Slowest relaxation of exchange of single quanta between equally spaced levels

N particles react by
A + C ⇌ 2B, k = 6 forward, 2 back
A + D ⇌ B + C, k = 3 forward, 3 back
A + E ⇌ B + D, k = 1 forward, 3 back
A + F ⇌ B + E, k = 3 forward, 1 back
B + D ⇌ 2C, k = 3 forward, 9 back
B + E ⇌ C + D, k = 1 forward, 9 back
B + F ⇌ C + E, k = 2 forward, 2 back
C + E ⇌ 2D, k = 1 forward, 3 back
C + F ⇌ D + E, k = 6 forward, 2 back
D + F ⇌ 2E, k = 27 forward, 3 back
at rates k·nn′/N, or k·n(n − 1)/N for like reactants. Bound the master equation's least nonzero decay rate Δ, over all compositions, as N → ∞.

All bounds are rounded outwards (lower ones down, upper ones up). The percentage width comes from the printed bounds.

Write dp/dt = −Hp/N. Detailed balance holds at A:B:C:D:E:F = 3:3:1:1:3:1, so H is similar to a sum of positive terms hᵢⱼ, one for each pair of particles. It conserves n(B) + 2n(C) + 3n(D) + 4n(E) + 5n(F). Two particles: H = [[6,−4], [−6,4]] on AC,BB; H = [[3,−3], [−3,3]] on AD,BC; H = [[1,−3,0], [−1,6,−18], [0,−3,18]] on AE,BD,CC; H = [[3,−1,0], [−3,2,−9], [0,−1,9]] on AF,BE,CD; H = [[2,−2,0], [−2,3,−6], [0,−1,6]] on BF,CE,DD; H = [[6,−2], [−6,2]] on CF,DE; H = [[27,−6], [−27,6]] on DF,EE; and H = 0 on any other pair. So a pair term has norm 33.

Upper bounds. The fractions obey a′ = −6ac − 3ad − ae − 3af + 2b² + 3bc + 3bd + be, b′ = 12ac + 3ad + ae + 3af − 4b² − 3bc − 6bd − 2be − 2bf + 9c² + 9cd + 2ce, c′ = −6ac + 3ad + 2b² − 3bc + 6bd + be + 2bf − 18c² − 9cd − 3ce − 6cf + 3d² + 2de, d′ = −3ad + ae + 3bc − 6bd + be + 9c² − 9cd + 2ce + 6cf − 6d² − 2de − 27df + 3e², e′ = −ae + 3af + 3bd − 2be + 2bf + 9cd − 3ce + 6cf + 3d² − 2de + 54df − 6e², f′ = −3af + be − 2bf + 2ce − 6cf + 2de − 27df + 3e². Near an equilibrium, linear observables are eigenfunctions up to an error of order 1/√N, so each nonzero eigenvalue x of the linearized dynamics is at least Δ. Among the species present, its matrix is minus the Jacobian. For absent species it is instead minus the rate matrix of one such particle in that background, which counts as lost when a reaction leaves two of them. A search for equilibria with low x gave these examples. By composition A:B:C:D:E:F,
1:0:0:0:0:0 has [[0,0,0,0,0,0], [0,0,0,0,0,0], [0,0,6,0,0,0], [0,0,0,3,0,0], [0,0,0,0,1,0], [0,0,0,0,0,3]], x²(x − 1)(x − 3)²(x − 6) = 0, so Δ ≤ 1.
0:0:0:0:0:1 has [[3,0,0,0,0,0], [0,2,0,0,0,0], [0,0,6,0,0,0], [0,0,0,27,0,0], [0,0,0,0,0,0], [0,0,0,0,0,0]], x²(x − 2)(x − 3)(x − 6)(x − 27) = 0, so Δ ≤ 2.
729:243:27:9:9:1 has [[201,−1089,3645,1458,486,2187], [−363,2099,−8604,−972,−297,−1701], [135,−956,6189,−3474,−180,−324], [18,−36,−1158,4041,−1062,81], [6,−11,−60,−1062,1422,−3321], [3,−7,−12,9,−369,3078]]/1018, so Δ ≤ 0.9523.
3:3:1:1:3:1 has [[15,−21,9,0,0,9], [−21,41,−60,0,1,−3], [3,−20,87,−30,−2,0], [0,0,−30,81,−24,21], [0,1,−6,−72,50,−75], [3,−1,0,21,−25,48]]/12, x²(2304x⁴ − 61824x³ + 556272x² − 1925000x + 2203039) = 0, so Δ ≤ 2.448.
3:6:4:8:48:32 has [[192,−108,0,−9,−3,9], [−216,268,−258,−9,1,3], [0,−172,588,−153,−10,12], [−24,−12,−306,1137,−289,192], [−48,8,−120,−1734,619,−477], [96,16,96,768,−318,261]]/101, so Δ ≤ 1.709.

Lower bounds. H² sums products of pair terms that coincide (≥ 0), share one particle (T) or are disjoint (R ≥ 0). If T + tR ≥ κH for n particles and some fixed t, averaging over the n-subsets of N particles gives T + tR(n − 3)/(N − 3) ≥ κH(N − 2)/(n − 2). For large N the left side is at most H², so Δ ≥ κ/(n − 2). For n = 3, κ is the least generalized eigenvalue away from the zero mode. On the worst classes of connected states on which H acts:
AAD,ABC,BBB: H = [[6,−3,0], [−6,9,−12], [0,−6,12]], T = [[18,−27,36], [−54,93,−132], [36,−66,96]], κ² − 11κ + 6 = 0, κ = (11 − √97)/2
AAE,ABD,ACC,BBC: H = [[2,−3,0,0], [−2,9,−18,−6], [0,−3,30,−4], [0,−3,−12,10]], T = [[2,−12,0,18], [−8,48,−198,−6], [0,−33,504,−102], [6,−3,−306,90]], 7κ³ − 154κ² + 495κ + 363 = 0, κ = −0.6131
ACF,ADE,BBF,BCE,BDD,CCD: H = [[15,−2,−4,−1,0,0], [−6,6,0,−3,−6,0], [−6,0,8,−2,0,0], [−3,−3,−4,8,−6,−18], [0,−1,0,−1,18,−18], [0,0,0,−1,−6,36]], T = [[144,−23,−48,−4,18,0], [−69,25,36,−12,−84,108], [−72,18,40,−16,0,36], [−12,−12,−32,55,24,−486], [9,−14,0,4,216,−522], [0,6,4,−27,−174,864]], 23κ⁵ − 1078κ⁴ + 16313κ³ − 99221κ² + 212151κ − 24365 = 0, κ = 0.1216
ADF,AEE,BCF,BDE,CCE,CDD: H = [[33,−6,−3,−1,0,0], [−27,8,0,−3,0,0], [−3,0,11,−2,−4,0], [−3,−2,−6,10,−18,−18], [0,0,−2,−3,24,−6], [0,0,0,−1,−2,24]], T = [[342,−46,−108,−14,30,0], [−207,26,99,−6,0,54], [−108,22,76,−11,−84,48], [−42,−4,−33,68,−120,−306], [15,0,−42,−20,234,−180], [0,2,8,−17,−60,384]], κ = −1.844
AFF,BEF,CDF,CEE,DDE: H = [[6,−1,0,0,0], [−6,4,−9,−4,0], [0,−1,42,−6,−4], [0,−2,−27,12,−6], [0,0,−6,−2,10]], T = [[18,−5,0,4,0], [−30,15,−207,10,48], [0,−23,930,−114,−140], [12,5,−513,90,30], [0,8,−210,10,62]], 61κ⁴ − 1834κ³ + 11008κ² − 18238κ − 37 = 0, κ = −0.002026
BFF,CEF,DDF,DEE: H = [[4,−2,0,0], [−4,9,−6,−4], [0,−1,60,−6], [0,−6,−54,10]], T = [[8,−16,0,8], [−32,52,−144,−8], [0,−24,2106,−218], [24,−12,−1962,218]], 23κ³ − 929κ² + 4142κ + 3192 = 0, κ = −0.6687
That proves nothing.
For n = 4, t = 1, κ is the least generalized eigenvalue away from the zero mode. On the worst classes of connected states on which H acts:
AAAE,AABD,AACC,ABBC,BBBB: H = [[3,−3,0,0,0], [−3,12,−18,−6,0], [0,−3,42,−4,0], [0,−6,−24,16,−24], [0,0,0,−6,24]], T + R = [[6,−24,0,18,0], [−24,114,−396,−60,144], [0,−66,1296,−174,96], [18,−60,−1044,396,−720], [0,36,144,−180,480]], 3κ⁴ − 180κ³ + 3028κ² − 11716κ − 8528 = 0, κ = −0.6236
the 11 states connected to AADF: κ = −1.290
AFFF,BEFF,CDFF,CEEF,DDEF,DEEE: H = [[9,−1,0,0,0,0], [−9,6,−9,−4,0,0], [0,−1,75,−6,−4,0], [0,−4,−54,18,−6,−6], [0,0,−12,−2,64,−18], [0,0,0,−6,−54,24]], T + R = [[54,−10,0,4,0,0], [−90,38,−414,−22,48,24], [0,−46,4038,−348,−488,108], [36,−22,−3132,428,102,−96], [0,16,−1464,34,3272,−978], [0,24,972,−96,−2934,942]], κ = −0.3275
That proves nothing.

Lower bounds on Δ as n grows. Knabe's version uses only the n-particle gap ε and the pair term's norm, and the other columns are κ/(n − 2):
n | largest matrix | gap ε of H ≥ | Knabe (ε − 33)/(n − 2) | t = 0 | t = 1 | t = 100 | seconds
3 | 6 | 3.392 | none | fails (≈ −1.8) | fails (≈ −1.8) | fails (≈ −1.8) | 0.06
4 | 12 | 3.604 | none | fails (≈ −0.93) | fails (≈ −0.65) | fails (≈ −0.31) | 0.07
5 | 20 | 4.087 | none | fails (≈ −0.40) | fails (≈ −0.049) | fails (≈ −0.048) | 0.1
7 | 49 | 5.491 | none | 0.138 | 0.234 | 0.238 | 0.4
10 | 141 | 7.836 | none | 0.396 | 0.398 | 0.400 | 1

So 0.400 ≤ Δ ≤ 0.9523, a width of 58% of the upper bound. A worst state (uncertified) at n = 10, t = 100 has mean composition 76:15:1:<1:8:<1%, against 72:24:3:1:1:<1% (100% in all before rounding) for the best equilibrium above.